BC₄²⁸⁺ as a trigonal bipyramid: a lower bound from the local energy, built term by term

An electron moves around these fixed nuclei, with positions (x, y, z) in bohr:
  1: charge 5 at (0.202, 0, 0)
  2: charge 6 at (−0.075, 0.16, 0)
  3: charge 6 at (−0.075, −0.16, 0)
  4: charge 6 at (0.017, 0, 0.262)
  5: charge 6 at (0.017, 0, −0.262)
E is the ground-state energy. In atomic units, without the constant repulsion between the nuclei, H = −∇²/2 + V, where V is the sum over the nuclei of −(charge)/(distance from the nucleus). Write Δ for ∇².
A variational calculation with many Gaussians gives E ≈ −101.80 (computed). The task is to prove a lower bound without a basis set.

Terms that are alike share a coefficient, and are written as sums:
  Σ is over all the nuclei
  Σ_A is over nucleus 1
  Σ_B is over nuclei 2 and 3
  Σ_C is over nuclei 4 and 5
  Σ_K is over the pairs (1, 2) and (1, 3), 0.32 apart
  Σ_L is over the pairs (1, 4) and (1, 5), 0.32 apart
  Σ_M is over the pair (2, 3), 0.32 apart
  Σ_N is over the pairs (2, 4), (2, 5), (3, 4) and (3, 5), 0.32 apart
  Σ_U is over the triples (1, 2, 4), (1, 2, 5), (1, 3, 4) and (1, 3, 5)
Inside a sum, a, b and d are the electron's distances from the first, second and third nucleus. So |∇a| = 1 and Δa = 2/a, and c = ∇a·∇b is the cosine of the angle between the directions to the two nuclei. Also r² = x² + y² + z².

The local energy of φ = exp(−S) is
  W = Hφ/φ = V + ΔS/2 − |∇S|²/2.
For any state ψ, integration by parts gives ⟨ψ|H − W|ψ⟩ = ∫|∇ψ − ψ∇φ/φ|²/2 ≥ 0, so E ≥ inf W (Barta's inequality). Here S must be finite inside the region. It may have cusps, but no kink across a surface, which would add a delta function to W. W is concave in the coefficients of S, so optimizing them is a convex problem with one constraint for each configuration, and only a few constraints are active. Adding a multiple of f to S changes W at the rate Δf/2 − ∇S·∇f. It can raise the best bound by at most its coefficient times the sum of these rates, weighted by the active constraints' Lagrange multipliers. Limits are for ε → 0⁺. Where W diverges, the constraint is that its leading coefficient is not negative, and the rates are those of that coefficient. The rates use the printed coefficients. Multipliers and optimized values are only computed. The multipliers add up to 1, apart from those where W diverges, and negligible ones are left out. “Proved” means that W ≥ the bound was verified for all configurations by interval arithmetic on boxes, with 1/r as a coordinate far away, and with each pole bounded through its coefficient. Proved bounds are rounded down, and the gaps and their percentages come from the bounds and E as printed.

Start with S = α Σ_A(a) + β Σ_B(a) + γ Σ_C(a), a product of orbitals on all the nuclei. W's poles at the nuclei must not be negative, so α ≥ 5, β ≥ 6 and γ ≥ 6. But far away all the ∇a are parallel, so |∇S|² tends to at least 841, and the best bound is only −841/2. S needs each cusp only near its own nucleus.

Each new term comes from a scan of simple ones, with additive constants sized from the variational calculation. Every candidate in turn is added, with all the coefficients roughly optimized, and one is picked by how close its bound comes to the computed E, with a penalty for a long formula. The other candidates shown are sampled afterwards, favouring those that gain, but leaving out any that beat it or nearly tie. Pairs of the candidates shown are tried too, though some may be skipped. A pair is kept only if it looks clearly better than those tried that include the term picked and have no tiny coefficient. The search also tries dropping a term that it added earlier, or changing any additive constant in it. These tries are reported only when they are adopted.

Round 1. About 300 candidates are tried for a term δf, including these:
  f = Σ_M(ab/(0.2 + a + b)), Δf = Σ_M(2a/(b(0.2 + a + b)) + 2b/(a(0.2 + a + b)) + 2c/(0.2 + a + b) − 2a(2 + c)/(0.2 + a + b)² − 2b(2 + c)/(0.2 + a + b)² + 4ab(1 + c)/(0.2 + a + b)³).
  f = Σ_L(1/(0.1 + ab)), Δf = Σ_L(−2a/(b(0.1 + ab)²) − 2b/(a(0.1 + ab)²) − 2c/(0.1 + ab)² + 2a²/(0.1 + ab)³ + 2b²/(0.1 + ab)³ + 4abc/(0.1 + ab)³).
  f = Σ_L((a − b)²), Δf = Σ_L(12 − 4a/b − 4b/a − 4c).
  f = ln(Σ(exp(−6a))), for which, with m for the sum, ∇m = Σ((−6 exp(−6a))∇a), Δm = Σ((36 − 12/a) exp(−6a)) and Δf = Δm/m − |∇m|²/m².
With all the coefficients optimized again:
  f | best δ | bound
  Σ_M(ab/(0.2 + a + b)) | 20 | −170.6
  Σ_L(1/(0.1 + ab)) | −0.37 | −179.8
  Σ_L((a − b)²) | −12 | −144.2
  ln(Σ(exp(−6a))) | −1.5 | −105.2
Keep ln(Σ(exp(−6a))), so that S = α Σ_A(a) + β Σ_B(a) + γ Σ_C(a) + δ ln(Σ(exp(−6a))).
With δ = −1.46, γ = 0.2, β = 1.1 and α = 0.47, E ≥ −105.4 is proved, which leaves a gap of 3.6 to the computed E.
At the optimum, the active constraints are:
  (1) (0.02, 0, 0.06), 0.19 from nucleus 1: multiplier 0.49
  (2) (−0.06, 0.25, 0), 0.091 from nucleus 2: multiplier 0.46
  (3) (0.03, 0, 0.3), 0.040 from nucleus 4: multiplier 0.05

Round 2. About 270 candidates are tried for a term ηf, including these:
  f = y²/√(0.1 + r²), Δf = −7y²/((0.1 + r²)√(0.1 + r²)) + 3r²y²/((0.1 + r²)²√(0.1 + r²)) + 2/√(0.1 + r²).
  f = Σ_U(abd/(a + b + d)³).
  f = x/(0.1 + r²)², Δf = 24r²x/(0.1 + r²)⁴ − 20x/(0.1 + r²)³.
  f = x/(0.03 + r²)², Δf = 24r²x/(0.03 + r²)⁴ − 20x/(0.03 + r²)³.
  f = √(0.1 + r²), Δf = 3/√(0.1 + r²) − r²/((0.1 + r²)√(0.1 + r²)).
With all the coefficients optimized again:
  f | rates at (1), (2), (3) | weighted sum | best η | bound
  y²/√(0.1 + r²) | 3.1, −11, 2.3 | −3.4 | −0.18 | −104.9
  Σ_U(abd/(a + b + d)³) | −3.5, −1.0, 4.4 | −2.0 | −0.70 | −104.4
  x/(0.1 + r²)² | −220, −54, −29 | −130 | −0.0029 | −105.0
  x/(0.03 + r²)² | −4700, −550, 40 | −2600 | −0.000074 | −105.1
  √(0.1 + r²) | 4.2, −3.3, −4.6 | 0.31 | 6.3 | −103.9
Keep √(0.1 + r²), so that S = α Σ_A(a) + β Σ_B(a) + γ Σ_C(a) + δ ln(Σ(exp(−6a))) + η√(0.1 + r²).
With η = 6.4, δ = −1.7, γ = −0.88, β = −0.43 and α = −0.6, E ≥ −104 is proved, which leaves a gap of 2.2.
At the optimum, the active constraints are:
  (1) (0.019, 0.147, 0.108), 0.14 from nucleus 2: multiplier 0.866
  (2) (−0.01, 0.32, 0), 0.17 from nucleus 2: multiplier 0.07
  (3) (−0.07, 0.19, 0), 0.030 from nucleus 2: multiplier 0.06
  (4) (0.022, 0, 0.279), 0.018 from nucleus 4: multiplier 0.004

Round 3. About 270 candidates are tried for a term ζf, including these:
  f = x/√(0.1 + r²), Δf = 3r²x/((0.1 + r²)²√(0.1 + r²)) − 5x/((0.1 + r²)√(0.1 + r²)).
  f = Σ_A(√(0.03 + a²)), Δf = Σ_A(3/√(0.03 + a²) − a²/((0.03 + a²)√(0.03 + a²))).
  f = y²/√(0.01 + r²), Δf = −7y²/((0.01 + r²)√(0.01 + r²)) + 3r²y²/((0.01 + r²)²√(0.01 + r²)) + 2/√(0.01 + r²).
  f = Σ_U(1/(a + b + d)).
With all the coefficients optimized again:
  f | rates at (1), (2), (3), (4) | weighted sum | best ζ | bound
  x/√(0.1 + r²) | −5.4, −2.9, 1.9, −4.6 | −4.8 | −0.25 | −103.26
  Σ_A(√(0.03 + a²)) | 1.1, −5.1, −2.5, −4.0 | 0.43 | 1.1 | −103.59
  y²/√(0.01 + r²) | −4.7, −14, −13, 3.4 | −5.8 | −0.051 | −103.65
  Σ_U(1/(a + b + d)) | 12, 82, 0.82, −65 | 16 | 0.0047 | −103.88
Keep x/√(0.1 + r²), so that S = α Σ_A(a) + β Σ_B(a) + γ Σ_C(a) + δ ln(Σ(exp(−6a))) + η√(0.1 + r²) + ζx/√(0.1 + r²).
With ζ = −0.25, η = 7, δ = −1.7, γ = −0.8, β = −0.42 and α = −1.39, E ≥ −103.32 is proved, which leaves a gap of 1.5.
At the optimum, the active constraints are:
  (1) (0.054, 0, 0.098), 0.17 from nucleus 4: multiplier 0.59
  (2) (−0.2, 0.29, 0), 0.18 from nucleus 2: multiplier 0.29
  (3) (−0.086, 0.194, 0), 0.036 from nucleus 2: multiplier 0.12
  (4) (0.017 + ε, 0, 0.262), on nucleus 4: εW → γ − 4.05δ − 6 (to three digits), multiplier 0.21

Round 4. About 250 candidates are tried for a term κf, including these:
  f = 1/Σ(1/(0.1 + a)), for which, with m for the sum, ∇m = Σ((−1/(0.1 + a)²)∇a), Δm = Σ(2/(0.1 + a)³ − 2/(a(0.1 + a)²)) and Δf = 2|∇m|²/m³ − Δm/m².
  f = Σ_L(ln(a + b)), Δf = Σ_L(2/(a(a + b)) + 2/(b(a + b)) − 2(1 + c)/(a + b)²).
  f = ln(Σ(a)), for which, with m for the sum, ∇m = Σ((1)∇a), Δm = Σ(2/a) and Δf = Δm/m − |∇m|²/m².
  f = Σ_L(ln(0.1 + (a − b)²)), Δf = Σ_L(4(a − b)/(a(0.1 + (a − b)²)) − 4(a − b)/(b(0.1 + (a − b)²)) + 4(1 − c)/(0.1 + (a − b)²) + 8(a − b)²(c − 1)/(0.1 + (a − b)²)²).
  f = Σ_L((a − b)²).
  f = x/√(0.03 + r²), Δf = 3r²x/((0.03 + r²)²√(0.03 + r²)) − 5x/((0.03 + r²)√(0.03 + r²)).
  f = Σ_K((a − b)⁴), Δf = Σ_K(8(a − b)³/a − 8(a − b)³/b + 24(1 − c)(a − b)²).
With all the coefficients optimized again:
  f | rates at (1), (2), (3), (4) | weighted sum | best κ | bound
  1/Σ(1/(0.1 + a)) | 0.284, −1.67, 2.67, 0.285 | 0.064 | no gain (meaning under about 1% of what is left to gain)
  Σ_L(ln(a + b)) | 43, −38, −34, 3.1 | 11 | 0.057 | −102.91
  ln(Σ(a)) | 15.4, −20.9, −5.56, 0.673 | 2.5 | 0.097 | −103.13
  Σ_L(ln(0.1 + (a − b)²)) | 23, 4.6, 17, −3.2 | 16 | 0.036 | −102.84
  Σ_L((a − b)²) | 2.5, 0.51, 1.7, −0.64 | 1.7 | 0.32 | −102.96
  x/√(0.03 + r²) | −18, 9.5, 11, 0 | −6.5 | −0.048 | −103.08
  Σ_K((a − b)⁴) | 0.071, −0.38, −2.6, 0 | −0.38 | −0.74 | −103.10
Keep Σ_L(ln(0.1 + (a − b)²)), so that S = α Σ_A(a) + β Σ_B(a) + γ Σ_C(a) + δ ln(Σ(exp(−6a))) + η√(0.1 + r²) + ζx/√(0.1 + r²) + κ Σ_L(ln(0.1 + (a − b)²)).
With κ = 0.04, ζ = −0.17, η = 6.7, δ = −1.71, γ = −0.73, β = −0.46 and α = −1.218, E ≥ −102.89 is proved, which leaves a gap of 1.1.
At the optimum, the active constraints are:
  (1) (−0.01, 0.13, 0.11), 0.13 from nucleus 2: multiplier 0.696
  (2) (−0.1, 0.24, 0.11), 0.14 from nucleus 2: multiplier 0.24
  (3) (0.06, 0.1, 0), 0.15 from nucleus 2: multiplier 0.05
  (4) (−0.08, 0.19, 0), 0.030 from nucleus 2: multiplier 0.01
  (5) (0.04, 0, 0.33), 0.072 from nucleus 4: multiplier 0.004
  (6) (0.202 + ε, 0, 0), on nucleus 1: εW → α − 3.78δ − 6.32κ − 5 (to three digits), multiplier 0.88

Round 5. About 240 candidates are tried for a term νf, including these:
  f = Σ_N(1/(a² + b²)), Δf = Σ_N(−12/(a² + b²)² + 8a²/(a² + b²)³ + 8b²/(a² + b²)³ + 16abc/(a² + b²)³).
  f = Σ_L(1/(a² + b²)), Δf = Σ_L(−12/(a² + b²)² + 8a²/(a² + b²)³ + 8b²/(a² + b²)³ + 16abc/(a² + b²)³).
  f = Σ_L(ln(a + b)).
  f = Σ_A(√(0.1 + a²)), Δf = Σ_A(3/√(0.1 + a²) − a²/((0.1 + a²)√(0.1 + a²))).
  f = Σ_A(ln(0.2 + a)), Δf = Σ_A(2/(a(0.2 + a)) − 1/(0.2 + a)²).
  f = z²/√(0.01 + r²), Δf = −7z²/((0.01 + r²)√(0.01 + r²)) + 3r²z²/((0.01 + r²)²√(0.01 + r²)) + 2/√(0.01 + r²).
The rates are left out, because not all their weighted sums are reliable.
With all the coefficients optimized again:
  f | best ν | bound
  Σ_N(1/(a² + b²)) | −0.00018 | −102.80
  Σ_L(1/(a² + b²)) | 0.00014 | −102.83
  Σ_L(ln(a + b)) | no gain
  Σ_A(√(0.1 + a²)) | −1.2 | −102.65
  Σ_A(ln(0.2 + a)) | 0.28 | −102.66
  z²/√(0.01 + r²) | −0.016 | −102.83
Keep Σ_A(√(0.1 + a²)), so that S = α Σ_A(a) + β Σ_B(a) + γ Σ_C(a) + δ ln(Σ(exp(−6a))) + η√(0.1 + r²) + ζx/√(0.1 + r²) + κ Σ_L(ln(0.1 + (a − b)²)) + ν Σ_A(√(0.1 + a²)).
With ν = −1.2, κ = 0.037, ζ = −0.37, η = 8.3, δ = −1.74, γ = −0.85, β = −0.58 and α = −1.344, E ≥ −102.67 is proved, which leaves a gap of 0.87.
At the optimum, the active constraints with the largest multipliers, apart from those where W diverges, are:
  (1) (−0.03, 0.15, 0.12), 0.13 from nucleus 2: multiplier 0.59
  (2) (−0.194, 0, 0.117), 0.23 from nuclei 2 and 3: multiplier 0.15
  (3) (0.14, 0, 0.14), 0.15 from nucleus 1: multiplier 0.14
  (4) (0.072, 0.145, 0), 0.15 from nucleus 2: multiplier 0.11

Round 6. About 220 candidates are tried for a term τf, including these:
  f = Σ_N(1/(a² + b²)).
  f = Σ_M((a − b)²), Δf = Σ_M(12 − 4a/b − 4b/a − 4c).
  f = Σ_M(ln(0.1 + ab)), Δf = Σ_M(2a/(b(0.1 + ab)) + 2b/(a(0.1 + ab)) + 2c/(0.1 + ab) − a²/(0.1 + ab)² − b²/(0.1 + ab)² − 2abc/(0.1 + ab)²).
  f = Σ_L(1/(a² + b²)).
  f = ln(Σ_A(exp(−6a)) + Σ_B(exp(−6a)) + 30 Σ_C(exp(−6a))).
  f = ln(Σ_A(exp(−12a)) + Σ_B(exp(−12a)) + 1.5 Σ_C(exp(−12a))).
With all the coefficients optimized again:
  f | best τ | bound
  Σ_N(1/(a² + b²)) | no gain
  Σ_M((a − b)²) | −0.047 | −102.63
  Σ_M(ln(0.1 + ab)) | 0.035 | −102.59
  Σ_L(1/(a² + b²)) | no gain
  ln(Σ_A(exp(−6a)) + Σ_B(exp(−6a)) + 30 Σ_C(exp(−6a))) | −0.020 | −102.62
  ln(Σ_A(exp(−12a)) + Σ_B(exp(−12a)) + 1.5 Σ_C(exp(−12a))) | 0.029 | −102.44
Keep ln(Σ_A(exp(−12a)) + Σ_B(exp(−12a)) + 1.5 Σ_C(exp(−12a))), so that S = α Σ_A(a) + β Σ_B(a) + γ Σ_C(a) + δ ln(Σ(exp(−6a))) + η√(0.1 + r²) + ζx/√(0.1 + r²) + κ Σ_L(ln(0.1 + (a − b)²)) + ν Σ_A(√(0.1 + a²)) + τ ln(Σ_A(exp(−12a)) + Σ_B(exp(−12a)) + 1.5 Σ_C(exp(−12a))).
With τ = 0.03, ν = −1.2, κ = 0.04, ζ = −0.375, η = 8.5, δ = −1.85, γ = −0.97, β = −0.669 and α = −1.423, E ≥ −102.47 is proved, which leaves a gap of 0.67.

In all, S = −1.423 Σ_A(a) − 0.669 Σ_B(a) − 0.97 Σ_C(a) − 1.85 ln(Σ(exp(−6a))) + 8.5√(0.1 + r²) − 0.375x/√(0.1 + r²) + 0.04 Σ_L(ln(0.1 + (a − b)²)) − 1.2 Σ_A(√(0.1 + a²)) + 0.03 ln(Σ_A(exp(−12a)) + Σ_B(exp(−12a)) + 1.5 Σ_C(exp(−12a)))
gives E ≥ −102.47. The gap is 0.66% of the binding energy, −E.